Two strictly correlated electrons in a dot of 9 squares

In the continuous plane, the density ρ is constant on unit squares, listed with their lowest corners: A (1,0) 0.25, B (0,1) 0.1, C (1,1) 0.2, D (0,2) 0.4, E (1,2) 0.1, F (0,3) 0.1, G (1,3) 0.3, H (0,4) 0.25, J (1,4) 0.3. Pairs at distance d repel with w = 1/d. V is the least mean repulsion of any plan, a joint distribution of the 2 positions with density ρ.

Bounds on V are rounded outwards (lower ones down, upper ones up). Gaps come from the printed numbers.

With ∫rρ = (2.15, 5.7) and ∫r²ρ ≈ 23.03, the mean d² of a pair is at most about 2(23.03 − 37.11/2) = 8.95, which would need a fixed centre of mass. As w is falling and convex in d², V ≥ 0.334.

A plan on cell centres becomes a continuous one, with the same distances, when all particles slide together across their cells. This one gives V ≤ 0.414:
probability | cells | d² | repulsion, rounded
0.05 | AD | 5 | 0.447
0.2 | AG | 9 | 0.333
0.1 | BG | 5 | 0.447
0.1 | CF | 5 | 0.447
0.1 | CH | 10 | 0.316
0.05 | DH | 4 | 0.500
0.3 | DJ | 5 | 0.447
0.1 | EH | 5 | 0.447

For a lower bound, take any plan and round each coordinate up or down at random, independently and without bias, to a mesh of spacing h. That adds a variance of h²/6 on average, so if w″ ≤ κ the repulsion rises by at most κh²/6 for each pair and axis, or κh²/3 in all. Lowering 1/d to (3c² − d²)/(2c³) for d < c makes κ = 2/c³. Whatever the plan, each cell's weight goes equally to its corners, giving node occupations m. So for any potential u on the nodes, the rounded plan costs at least the mesh bound, Σmu + min(repulsion − Σu), minimized over all their configurations. For h = 1 and c = 2.6, with an optimal u rounded:
y = 0, x = 1, 2: m = 0.0625, 0.0625; u = 0.01, 0
y = 1, x = 0, 1, 2: m = 0.025, 0.1375, 0.1125; u = 0.069, 0.093, 0.076
y = 2, x = 0, 1, 2: m = 0.125, 0.2, 0.075; u = 0.146, 0.184, 0.152
y = 3, x = 0, 1, 2: m = 0.125, 0.225, 0.1; u = 0.222, 0.261, 0.186
y = 4, x = 0, 1, 2: m = 0.0875, 0.2375, 0.15; u = 0.146, 0.184, 0.152
y = 5, x = 0, 1, 2: m = 0.0625, 0.1375, 0.075; u = 0.069, 0.093, 0.076
Rounded down, Σmu is 0.2972 and the minimum is 0.0549, with particles at (1, 3) and (1, 3).

Finer meshes, with upper bounds from sliding plans across cells of side h (the best of which stands for V in gap/V), give
h | nodes | c | mesh bound | κh²/3, rounded up | V ≥ | V ≤ | gap/V | time
1 | 17 | 2.6 | 0.352 | 0.038 | 0.314 | 0.414 | 26% | 0.01 s
1/2 | 51 | 2.4 | 0.372 | 0.013 | 0.359 | 0.394 | 9.1% | 0.01 s
1/3 | 103 | 2.4 | 0.3749 | 0.0054 | 0.3695 | 0.3879 | 4.8% | 0.02 s
1/4 | 173 | 2.3 | 0.3782 | 0.0035 | 0.3747 | 0.3859 | 2.9% | 0.05 s
1/6 | 367 | 2.2 | 0.3808 | 0.0018 | 0.3790 | 0.3845 | 1.4% | 0.2 s
1/8 | 633 | 2 | 0.38279 | 0.00131 | 0.38148 | 0.38412 | 0.69% | 0.7 s

Averages over the finest plan (uncertified):
one electron in | its partner's position | distance
A, around (1.5, 0.5) | (1.0, 3.3) | 2.9
B, around (0.5, 1.5) | (1.5, 3.9) | 2.6
C, around (1.5, 1.5) | (0.7, 4.1) | 2.8
D, around (0.5, 2.5) | (1.6, 3.9) | 2.4
E, around (1.5, 2.5) | (0.3, 4.4) | 2.5
F, around (0.5, 3.5) | (1.8, 1.1) | 2.8
G, around (1.5, 3.5) | (0.8, 1.3) | 2.6
H, around (0.5, 4.5) | (1.4, 2.1) | 2.7
J, around (1.5, 4.5) | (0.6, 2.2) | 2.5